Particular solutions in a convex pentagon

The vertices are A(0, 0), B(7, 2), C(9, 4), D(5, 7) and E(0, 5), anticlockwise. Enclose the lowest eigenvalues of the continuum −∇² with hard walls.

Bounds are rounded outwards (lower ones down, upper ones up), and the relative error ε is rounded up.

In polar coordinates about a corner, with θ = 0 on the next side and continuous across the polygon, write [ν] = J_ν(0.741r) sin νθ. If ν is a multiple of 180°/angle, this vanishes on both adjacent sides. The sum u of the terms below solves −∇²u = 0.741²u exactly, and is fitted to be small on the walls. Every fit starts from an accurate finite-element estimate of the level.

corner | angle | terms | r, θ at (3.5, 3.5) | value there
A | 74.05° | −4.71[2.431] − 4.17[4.861] | 4.950, 29.1° | −2.329
B | 150.95° | 1.35[1.192] − 2.36[2.385] + 1.29[3.577] + 3.86[4.770] | 3.808, 111.8° | 1.578
C | 81.87° | −1.57[2.199] − 2.41[4.397] | 5.523, 42.1° | −0.562
D | 121.33° | 3.11[1.484] − 2.6[2.967] + 1.24[4.451] + 4.99[5.934] | 3.808, 45.0° | 0.829
E | 111.80° | 3.3[1.610] + 0.12[3.220] + 3.83[4.830] | 3.808, 66.8° | 1.484

side | u at its midpoint, corner by corner | proved bound on its size along the side
AB | 0.4746 − 1.0970 + 0.6230 = 0.0006 | 0.013
BC | −0.4286 + 1.1794 − 0.7469 = 0.0039 | 0.014
CD | −0.543 − 0.300 + 0.861 = 0.018 | 0.024
DE | −0.034 + 1.021 − 0.971 = 0.016 | 0.024
EA | −0.665 + 0.759 − 0.070 = 0.024 | 0.025

On the disc of radius 2.4 about (3.5, 3.5), the angular mean of u is 1.000 J₀(0.741r), whose square integrates to 1.000²π×2.4²(J₀² + J₁²), with J₀ = 0.353 and J₁ = 0.581 at the rim. So ‖u‖ ≥ 2.89. Then ε = (wall maximum)√area/‖u‖ ≤ 0.025√39/2.89 ≤ 0.055, and Moler–Payne puts a level between 0.741²/(1 ± ε), in [0.520, 0.582]. It is λ₁, since finite elements prove λ₂ ≥ 1.05. Longer sums, with the wavenumber refitted, give:

terms | relative error ε | lower | upper | time
16 | 0.048 | 0.523 | 0.576 | 0.1 s
24 | 0.0014 | 0.5516 | 0.5532 | 0.2 s
32 | 0.00011 | 0.55232 | 0.55245 | 0.2 s
40 | 3.1×10⁻⁶ | 0.5523866 | 0.5523901 | 0.3 s
48 | 6.3×10⁻⁷ | 0.55238798 | 0.55238869 | 0.4 s

With one corner left out and all 32 terms placed at the others, ε is 0.017 without B (ν = 1.192), 0.014 without D (ν = 1.484), 0.0068 without E (ν = 1.610), 0.00048 without A (ν = 2.431) and 0.00046 without C (ν = 2.199).

Higher levels are enclosed in the same way, and numbered by finite-element bounds on their neighbours.

level | the one before ≤ | the next ≥ | ε, 48 terms | enclosure
2 | 0.553 | 1.64 | 1.7×10⁻⁶ | 1.0606475 to 1.0606512
3 | 1.07 | 1.86 | 1.8×10⁻⁶ | 1.6610532 to 1.6610593
4 | 1.67 | 2.22 | 4.7×10⁻⁶ | 1.891703 to 1.891722